Zero-energy scattering off a soft barrier

(a) In three dimensions H = −∇² + V (ħ²/2m = 1), with V = 20r − 20r² for r < 1 and V = 0 beyond. The regular zero-energy solution with ℓ = 0 has the radial part 1 − a/r outside. Enclose a.
(b) The regular zero-energy solution with ℓ = 2 has the radial part r²(1 − a/r⁵) outside. The rest is as in (a).

Bounds are rounded outwards (lower ones down, upper ones up). Gaps and percentages come from the rounded numbers as printed.

(a) Write that part as f. Then f + Kf = 1, where K takes each rⁿ in Vf to (n + 3 − rⁿ⁺²)/((n + 2)(n + 3)). K is positive for the product (f, g) = ∫Vfg r²dr, and a = (1, (1 + K)⁻¹1). The Born terms are mₖ = (1, Kᵏ1).

m₀ = (1, 1) = 5 − 4 = 1. As K ≥ 0, a ≤ 1.

K1 = 5/3 − 5r³/3 + r⁴, so m₁ = (1, K1) = 25/3 − 20/3 − 100/21 + 20/3 − 20/9 = 85/63. Schwinger's a ≥ 2(1, g) − (g, (1 + K)g) with constant g gives a ≥ m₀²/(m₀ + m₁) = 1²/(148/63) = 63/148 > 0.42567.

m₂ = (K1, K1) = 125/9 − 100/9 − 1000/63 + 200/9 − 200/27 + 50/9 − 100/9 + 65/9 − 20/13 = 4540/2457. The same step on m₀ − a = (1, K(1 + K)⁻¹1) gives a ≤ m₀ − m₁²/(m₁ + m₂) = 1 − (85/63)²/(7855/2457) = 14206/32991 < 0.43061.

So 0.42567 ≤ a ≤ 0.43061, a gap of 1.1% of a itself. Numerically (uncertified) a ≈ 0.430079. On the same scale the lower bound misses it by 1.0%, and the upper bounds 1.00000 and 0.43061 by 133% and 0.12%. The partial sums of the Born series Σ(−1)ᵏmₖ are 1.00, −0.349 and 1.50, and it diverges, since its terms have begun to grow.

(b) Write that part as r²f. Then f + Kf = 1, where K takes each rⁿ in Vf to ((n + 7)/5 − rⁿ⁺²)/((n + 2)(n + 7)). K is positive for the product (f, g) = (1/5)∫Vfg r⁶dr, and a = (1, (1 + K)⁻¹1).

m₀ = (1, 1) = 1/2 − 4/9 = 1/18. As K ≥ 0, a ≤ 1/18 < 0.055556.

K1 = 1/3 − 5r³/6 + 5r⁴/9, so m₁ = (1, K1) = 1/6 − 4/27 − 10/33 + 25/54 − 20/117 = 29/3861. Schwinger's a ≥ 2(1, g) − (g, (1 + K)g) with constant g gives a ≥ m₀²/(m₀ + m₁) = (1/18)²/(487/7722) = 143/2922 > 0.048939.

m₂ = (K1, K1) = 1/18 − 4/81 − 20/99 + 25/81 − 40/351 + 25/126 − 35/81 + 25/81 − 100/1377 = 179/153153. The same step on m₀ − a = (1, K(1 + K)⁻¹1) gives a ≤ m₀ − m₁²/(m₁ + m₂) = 1/18 − (29/3861)²/(3988/459459) < 0.049056.

So 0.048939 ≤ a ≤ 0.049056, a gap of 0.24% of a itself. Numerically (uncertified) a ≈ 0.0490510. On the same scale the lower bound misses it by 0.23%, and the upper bounds 0.055556 and 0.049056 by 13% and 0.010%. The partial sums of the Born series Σ(−1)ᵏmₖ are 0.0556, 0.0480 and 0.0492.